An image state above a dielectric film

A film of thickness d = 20 and permittivity 11/9 lies on a substrate of permittivity 11/3, so v = 0.025/z + 0.12375Σ (−0.05)ⁿ⁻¹/(z + 20n) over n ≥ 1. In atomic units H = −½ d²/dz² + V on the continuum z > 0, with a hard wall at 0 and V = −v. Enclose E, the lowest level.

Bounds are rounded outwards (lower ones down, upper ones up), and coefficients so as to raise the parabola. Gaps and percentages come from the printed numbers.

Near 0, v ≈ 0.025/z + 0.006038, and far out v ≈ (1/7)/z − (110/49)/z². Since V ≥ −(1/7)/z, the Coulomb level with no nodes, n = 1, gives E ≥ −(1/7)²/(2·1²) = −1/98. V is concave in z², so it lies below the parabola −0.004182 + 0.000001079z² that touches at z = 32. Its frequency is ω = √0.000002158, so E ≤ −0.004182 + 1.5ω ≤ −0.001978.

The positive function ψ = z (z + 19)^(0.912) exp(−0.073z) has
  Hψ/ψ = V − 0.0026645 + 0.025/z + 0.114576/(z + 19) + 0.040128/(z + 19)².
Interval arithmetic shows that this exceeds −0.00271 everywhere, so by Barta's theorem E does too.
Some values, each from the unrounded v:
z | z·v | V | parabola | Hψ/ψ
0.8 | 0.0296 | −0.0371 | −0.00418 | −0.00258
3 | 0.0407 | −0.0136 | −0.00417 | −0.00261
7 | 0.0562 | −0.00803 | −0.00413 | −0.00265
10 | 0.0651 | −0.00651 | −0.00407 | −0.00267
20 | 0.0849 | −0.00424 | −0.00375 | −0.00269
30 | 0.0967 | −0.00322 | −0.00321 | −0.00270
40 | 0.105 | −0.00261 | −0.00246 | −0.00270
70 | 0.117 | −0.00168 | 0.00111 | −0.00269
100 | 0.124 | −0.00124 | 0.00661 | −0.00269

Temple's E ≥ ⟨H⟩ − variance/(ρ − ⟨H⟩) needs a floor ρ under all but one level. Counting nodes in a staircase below V gives ρ = −0.00116. The trial φ = z (1 + 0.048z)exp(−0.073z) has Hφ = z (0.0031435 − 0.000127896z)exp(−0.073z) + (V + 0.025/z)φ, so ⟨H⟩ ≈ 0.001304 − 0.003995 = −0.002691, the first term being kinetic, with variance 1.08e-9. Subtracting 1.08e-9/0.00153 gives E ≥ −0.002692.

Lehmann's and Ritz's bounds from z (1 + (α − 0.025)z)exp(−αz), with a geometric sequence of α chosen afresh in each row. The moments (uncertified) are Ritz's, and the variance is that of the mixture with the highest Temple bound. Gaps are relative to the binding at the best upper bound.
functions | first α | ratio | ⟨z⟩ | ⟨v⟩ | variance | lower | upper | gap/binding | seconds, given the α
1 | 0.073 | – | 27.9 | 0.00400 | 1.1e-9 | −0.00269184 | −0.00269113 | 2.6e-4 | 0.008
2 | 0.064 | 1.2 | 27.5 | 0.00403 | 1.4e-10 | −0.002691459 | −0.002691427 | 1.2e-5 | 0.008
3 | 0.055 | 1.2 | 27.5 | 0.00403 | 5.5e-11 | −0.0026914544 | −0.0026914510 | 1.3e-6 | 0.01
5 | 0.06 | 1.2 | 27.5 | 0.00403 | 1.3e-13 | −0.0026914532848 | −0.0026914532779 | 2.6e-9 | 0.01

So −0.0026914532848 ≤ E ≤ −0.0026914532779. Half of the variance comes from z < 9.5 with one function, and from z < 95 with 5. Relative to the binding energy, the earlier lower bounds fall short of the best upper one by 279% (Coulomb) and 0.69% (Barta). The state is bound by about 73.2 meV, 1.5 nm above the wall on average.

Some low levels:
level | parabola | lower | upper
1 | −0.001978 | −0.0026915 | −0.0026914
2 | −0.000632 | −0.0011350 | −0.0011349
3 | −0.000295 | −0.0006331 | −0.0006330
4 | −0.0001684 | −0.0004046 | −0.0004045
The first two levels' upper bounds give binding energies in the ratio 2.4, against 4 for 1/z.